Spectral gap of a quantum graph with ten vertices and 18 wires

The wires are AB, AC, AI, BC, BH, CD, CH, DE, DF, EF, EG, EH, HI, IJ of length 1; BE, BG, FJ, GJ of length 2. The Hamiltonian is −d²/dx², with ψ continuous and outgoing slopes that add up to zero at each vertex, so λ₁ = 0. Bound the gap λ₂. Which wire's length matters most?

Bounds are rounded outwards (lower ones down, upper ones up). Percentages and ratios come from the printed bounds.

No single cut disconnects the graph, so rearrangement compares it with a ring of the same length 22: λ₂ ≥ π²/121 ≥ 0.0815.

From above, take ψ linear on each wire, with A = −6, B = −6, C = −6, D = 0, E = 1, F = 6, G = 5, H = −4, I = 0, J = 10.

wire | ℓ | ∫ψ′² | ∫ψ | ∫ψ²
AB | 1 | 0 | −6 | 36
AC | 1 | 0 | −6 | 36
AI | 1 | 36 | −3 | 12
BC | 1 | 0 | −6 | 36
BE | 2 | 49/2 | −5 | 62/3
BG | 2 | 121/2 | −1 | 62/3
BH | 1 | 4 | −5 | 76/3
CD | 1 | 36 | −3 | 12
CH | 1 | 4 | −5 | 76/3
DE | 1 | 1 | 1/2 | 1/3
DF | 1 | 36 | 3 | 12
EF | 1 | 25 | 7/2 | 43/3
EG | 1 | 16 | 3 | 31/3
EH | 1 | 25 | −3/2 | 13/3
FJ | 2 | 8 | 16 | 392/3
GJ | 2 | 25/2 | 15 | 350/3
HI | 1 | 16 | −2 | 16/3
IJ | 1 | 100 | 5 | 100/3
all | 22 | 809/2 | 5/2 | 1654/3

With its mean removed, λ₂ ≤ (809/2)/(1654/3 − (5/2)²/22) = 106788/145477 ≤ 0.7341.

On all such functions, ∫ψ′² − 0.72∫ψ² has the diagonal (2.28, 2.32, 3.04, 2.28, 3.06, 1.54, 0.8, 3.04, 2.28, 0.8) and the off-diagonals −1.12 for ℓ = 1 and −0.74 for ℓ = 2. Of its pivots 2.28, 1.77, 0.914, 0.907, −2.09, 6.23, 1.36, 3.69, 1.11, 0.071, one is negative, so these functions' gap exceeds 0.72. The rest of a general ψ vanishes at the vertices, adds its energy without a cross term, and costs at least π²/4. By Cauchy–Schwarz, 1/λ₂ ≤ 1/0.72 + 4/π², so λ₂ ≥ 0.5573. Dividing the wires into equal elements, the same two arguments give:

length | nodes | lower | upper | width/upper | time
1 | 14 | 0.625 | 0.669 | 6.6% | 2 ms
1/2 | 36 | 0.632 | 0.643 | 1.7% | 3 ms
1/4 | 80 | 0.6337 | 0.6363 | 0.41% | 6 ms
1/8 | 168 | 0.63407 | 0.63471 | 0.10% | 20 ms

On a wire of length ℓ, a solution of energy k² is fixed by its end values, which allows an exact count. The number of levels below k² is Σ⌊kℓ/π⌋ plus the number of negative Gaussian pivots of the vertex matrix with diagonal Σ cot kℓ and off-diagonals −1/sin kℓ.

Here every kℓ is below π, so only the pivots count.

k | pivots, A to J | count
0.79635 | 2.93, 2.22, 1.33, 1.46, −1.08, 13.1, 1.81, 4.76, 1.60, 0.00011 | 1
0.79636 | 2.93, 2.22, 1.33, 1.46, −1.08, 13.1, 1.81, 4.76, 1.60, −3.3×10⁻⁵ | 2

The count alone gives 0.634173 ≤ λ₂ ≤ 0.634190, and its lower bound is 7.8 times the first one.

Shortening a wire cannot lower λ₂. Here each in turn loses a length of 1/2.

wire | trial ψ at its vertices | new λ₂ ≥ | new λ₂ ≤ | change of midpoint
BG | −6, 5 | 0.66141 | 0.66142 | +4.3%
IJ | 0, 10 | 0.74168 | 0.74169 | +17%
BE | −6, 1 | 0.65111 | 0.65112 | +2.7%
AI | −6, 0 | 0.66757 | 0.66758 | +5.3%
CD | −6, 0 | 0.66305 | 0.66306 | +4.6%
DF | 0, 6 | 0.66125 | 0.66126 | +4.3%
EF | 1, 6 | 0.65402 | 0.65403 | +3.1%
EH | 1, −4 | 0.65104 | 0.65105 | +2.7%
GJ | 5, 10 | 0.68115 | 0.68116 | +7.4%
EG | 1, 5 | 0.64605 | 0.64606 | +1.9%
FJ | 6, 10 | 0.68604 | 0.68605 | +8.2%
HI | −4, 0 | 0.65192 | 0.65193 | +2.8%
BH | −6, −4 | 0.65109 | 0.65110 | +2.7%
CH | −6, −4 | 0.64933 | 0.64934 | +2.4%
DE | 0, 1 | 0.63438 | 0.63439 | +0.03%
AB | −6, −6 | 0.65171 | 0.65172 | +2.8%
AC | −6, −6 | 0.65043 | 0.65044 | +2.6%
BC | −6, −6 | 0.65255 | 0.65256 | +2.9%

Among these, the largest rise is 17%, for IJ.